22 + 2 + 3 unequal charges on the sphere S² with the Gaussian core exp(−3r²)

27 classical particles lie on the unit sphere in ℝ³: 22 of kind A with charge q = 1, 2 of kind B with charge q = 2 and 3 of kind C with charge q = 6. A pair at chord distance r has the energy qq′ times exp(−3r²). Enclose the lowest total energy E₀.

Bounds are rounded outwards (lower ones down, upper ones up). Unless stated otherwise, gaps come from the printed bounds.

With t = x·y = 1 − r²/2, two unit charges have f(t) = exp(6t − 6). The zonal polynomials of S² are P₁ = t, P₂ = (3t² − 1)/2, P₃ = (5t³ − 3t)/2, P₄ = (35t⁴ − 30t² + 3)/8, … By the addition theorem, Σ_ij z_i z_j P_k(t_ij) ≥ 0 for any weights z.

First take z = q. Then any h = Σ c_k P_k ≤ f with c₁, c₂, … ≥ 0 gives E₀ ≥ [1936c₀ − 138h(1)]/2, as Σq = 44 and Σq² = 138. That is the Delsarte–Yudin problem for M = 968/69 ≈ 14.029 equal particles. If their low multipoles vanished, a particle's partners would have Σ t^j = M⟨t^j⟩ − 1, with the uniform average ⟨t^j⟩, that is −1, 3.6763, −1, 1.8058, −1, 1.0041, … The best h of degree m touches f at the nodes t of their Gauss or Radau rule, with weights w, and proves 69 Σ w f. The table uses the unrounded t and w.
m | t (w) | f(t) | lower bound
1 | −0.077 (13.03) | 0.001564 | 1.4
2 | −1 (3.19), 0.222 (9.84) | 6.144×10⁻⁶, 0.009419 | 6.3
3 | −0.626 (6.23), 0.426 (6.8) | 5.800×10⁻⁵, 0.03202 | 15.0
4 | −1 (1.3), −0.400 (6.19), 0.501 (5.54) | 6.144×10⁻⁶, 0.0002255, 0.04997 | 19.1
5 | −0.856 (2.6), −0.266 (5.38), 0.525 (5.05) | 1.459×10⁻⁵, 0.0005038, 0.05782 | 20.3

A single h touches f at the same t for all pairs, whatever their charges. Instead give pairs of the kinds a and b their own h_ab = c_ab + Σ G_k[a, b] P_k ≤ f. If the matrices G_k are positive semidefinite, each multipole term T_k = ½ Σ_ij q_i q_j G_k[a_i, a_j] P_k(t_ij) is nonnegative, and E is a constant plus Σ_pairs qq′(f − h_ab) + Σ T_k. A certificate of degree 3, checked in interval arithmetic, is
h_AA = 0.0395 + 0.135 P₁ + 0.133 P₂ + 0.1 P₃
h_AB = 0.0386 + 0.12 P₁ + 0.118 P₂ + 0.079 P₃
h_AC = 0.0316 + 0.082 P₁ + 0.075 P₂ + 0.04 P₃
h_BB = 0.0369 + 0.107 P₁ + 0.105 P₂ + 0.064 P₃
h_BC = 0.0292 + 0.073 P₁ + 0.067 P₂ + 0.032 P₃
h_CC = 0.0215 + 0.05 P₁ + 0.043 P₂ + 0.017 P₃
The G_k pass an exact positivity test, with determinants 7.0×10⁻⁹, 1.0×10⁻⁹, 1.4×10⁻⁷. The constant is qq′c_ab for each pair, less ½q² Σ_k G_k[a, a] for each particle:
E₀ ≥ 231 × 0.0395 + 88 × 0.0386 + 396 × 0.0316 + 4 × 0.0369 + 72 × 0.0292 + 108 × 0.0215 − 11 × 0.368 − 4 × 0.276 − 54 × 0.11 = 18.5149.

Semidefinite programs give the best certificates. The middle columns are the dual optimum's nearest shell with at least 0.05 partners, as t (partners), and are uncertified.
degree | A around A | A around B | A around C | B around B | B around C | C around C | lower bound | seconds
1 | 0.0004 (21) | −0.022 (22) | −0.087 (22) | −0.045 (1) | −0.11 (2) | −0.175 (2) | 1.5 | 0.1
2 | 0.33 (16.34) | 0.298 (17.17) | 0.206 (15.21) | 0.266 (0.55) | 0.174 (1.47) | 0.084 (2) | 7.4 | 0.1
3 | 0.569 (11.64) | 0.528 (9.87) | 0.394 (9.73) | 0.488 (1) | 0.36 (1.19) | 0.246 (1.68) | 18.6 | 0.2
6 | 0.779 (6.17) | 0.697 (5.44) | 0.483 (5.06) | −0.131 (0.34) | 0.459 (1.24) | 0.32 (2) | 30.143 | 0.4
9 | 0.83 (4.36) | 0.709 (4.25) | 0.484 (3.95) | −0.515 (1) | 0.477 (1.42) | 0.347 (2) | 30.985 | 0.6
15 | 0.836 (4.09) | 0.708 (3.79) | 0.482 (4.01) | 0.681 (0.31) | 0.479 (1.38) | 0.348 (2) | 30.997 | 1.0
24 | 0.839 (3.9) | 0.708 (3.77) | 0.482 (4.01) | 0.681 (0.32) | 0.479 (1.38) | 0.348 (2) | 30.997 | 1.8

The best of 800 numerical descents (point group Cs) has its nearest pairs in these ranges (up to four in a row).
pairs | t (partners) | energy of all such pairs
A around A | 0.89 to −0.34 (16.64), −0.42 to −0.92 (4.09), −0.99 to −1 (0.27) | 19.7979
A around B | 0.77 to 0.64 (4), 0.41 (1), 0.34 (1), 0.2 to 0.14 (3) | 3.2532
A around C | 0.54 to 0.49 (3.67), 0.09 to −0.03 (2.67), −0.09 to −0.14 (1.67), −0.2 (0.67) | 3.9471
B around B | −0.47 (1) | 0.0006
B around C | 0.49 to 0.47 (1.33), −0.49 (0.67) | 2.1455
C around C | 0.34 to 0.33 (2) | 1.9743
So 30.997 ≤ E₀ ≤ 31.119. Relative to the upper bound, the gap is 35% with a single h of degree 5, and with matrices 95% at degree 1, 76% at 2, 40% at 3, 3.1% at 6, 0.43% at 9, 0.39% at 15 and 0.39% at 24.

From unrounded values, the last gap comes from f − h on AC pairs (29%), T₈ (18%), T₃ (11%), f − h on AB pairs (8%) and other terms, each no larger (34% in all). In the degree-24 certificate, the top eigenvectors of G₁, G₂, …, times the charges, weight a C 3.71, 3.3, 2.65, 1.59, 0.23, −1.19, −1.94, −1.07 times as much as an A, against the charge ratio 6.